Three lower bounds compared for a cosh-type well in four-dimensional hyperbolic space

A particle in four-dimensional hyperbolic space of curvature −1 has H = −∇² + V with V = cosh²r − 10 sech⁴r − 20 sech⁶r (ħ²/2m = 1), where r is the distance from a fixed point. E₀ is its lowest energy. Bound E₀ by a solvable potential, by a factorization and by Temple's inequality.

Bounds are rounded outwards (lower ones down, upper ones up), and energy variances are rounded up. Gaps, percentages and ratios of misses come from the rounded numbers as printed.

The ground state has no node, so work among radial states. Here ∇²ψ = ψ″ + 3ψ′ coth r, with weight sinh³r. Put y = sech²r ∈ (0, 1], so that y′ = −2y tanh r, tanh²r = 1 − y and V = 1/y − 10y² − 20y³.

The Pöschl–Teller potential V₀ = −986y/25 has levels eₙ = 9/4 − (43/10 − 2n)² for n < 43/20, and a continuum from 9/4. Since
  y(V − V₀ − 52/5) = 1 − 52y/5 + 986y²/25 − 10y³ − 20y⁴ = (1 − y)[(3481/150)(y − 12/59)² + 1019y²/150 + 20y³] + 1/25 ≥ 0
min–max gives E₀ ≥ −406/25 + 52/5 = −146/25.

For real W(r), integrating ‖ψ′ + Wψ‖² by parts gives H = A†A + U, with A = d/dr + W and U = V + div W − W², where div W = W′ + 3W coth r. As A†A ≥ 0, E₀ ≥ inf U, and a number lies under U if the difference can be written with no negative term. With W = ay tanh r, U = 1/y + ay + (−a² + 3a − 10)y² + (a² − 20)y³, and inf U is largest near a = 7.71. For W = 8y tanh r,
  div W = 8y + 24y² and W² = 64y² − 64y³
  U = 1/y + 8y − 50y² + 44y³
  y(U + 5/2) = 1 + 5y/2 + 8y² − 50y³ + 44y⁴ = 44(y² − 25y/44 − 1/12)² + (y − 5/6)² + 17y²/132 ≥ 0
so E₀ ≥ −5/2 = −2.5.

Let E₁ be the next level in this sector. The Pöschl–Teller potential V₀ = −1591y/36 has levels eₙ = 9/4 − (14/3 − 2n)² for n < 7/3, and a continuum from 9/4. Since
  y(V − V₀ − 77/6) = 1 − 77y/6 + 1591y²/36 − 10y³ − 20y⁴ = (y − 3/20)²[(1 − y)(36 + 20y) + 913/765] + (676/255)(y − 129/520)² ≥ 0
min–max gives E₁ ≥ −175/36 + 77/6 = 287/36 > 15/2. If E₁ ≥ ρ, then (H − E₀)(H − ρ) ≥ 0, so a state of mean energy η < ρ and variance σ² gives Temple's bounds η − σ²/(ρ − η) ≤ E₀ ≤ η.

For ψ = φ = (sech r)^(13/2), (H + 91/4)ψ = (1/y + 195y/4 − 10y² − 20y³)φ. Averaging over the normalized φ², ⟨yⁿ⁺¹⟩/⟨yⁿ⟩ = (n + 5)/(n + 7), so ⟨1/y²⟩ = 5/2, ⟨1/y⟩ = 3/2, ⟨y⟩ = 5/7, ⟨y²⟩ = 15/28, ⟨y³⟩ = 5/12, ⟨y⁴⟩ = 1/3, ⟨y⁵⟩ = 3/11 and ⟨y⁶⟩ = 5/22. Then
  (ψ, (H + 91/4)ψ) = ⟨1/y + 195y/4 − 10y² − 20y³⟩ = 3/2 + 975/28 − 75/14 − 25/3 = 1901/84
  ‖(H + 91/4)ψ‖² = ⟨1/y² + 195/2 − 20y + 37385y²/16 − 975y³ − 1850y⁴ + 400y⁵ + 400y⁶⟩ = 5/2 + 195/2 − 100/7 + 560775/448 − 1625/4 − 1850/3 + 1200/11 + 1000/11 = 691525/1344
so η = −91/4 + 1901/84 = −5/42 and σ² = 691525/1344 − (1901/84)² < 2.37. Thus E₀ ≥ −5/42 − 2.37/(15/2 + 5/42) > −0.44.

So −0.44 ≤ E₀ ≤ −0.11, a gap of 1.1% of the zero-point energy (28.7). Numerically (uncertified) E₀ ≈ −0.257. On the same scale the lower bounds −5.84, −2.50 and −0.44 miss it by 19%, 7.8% and 0.64%, and the upper by 0.51%. Here Temple's inequality comes 2.243/0.183 ≈ 12 times closer than the factorization.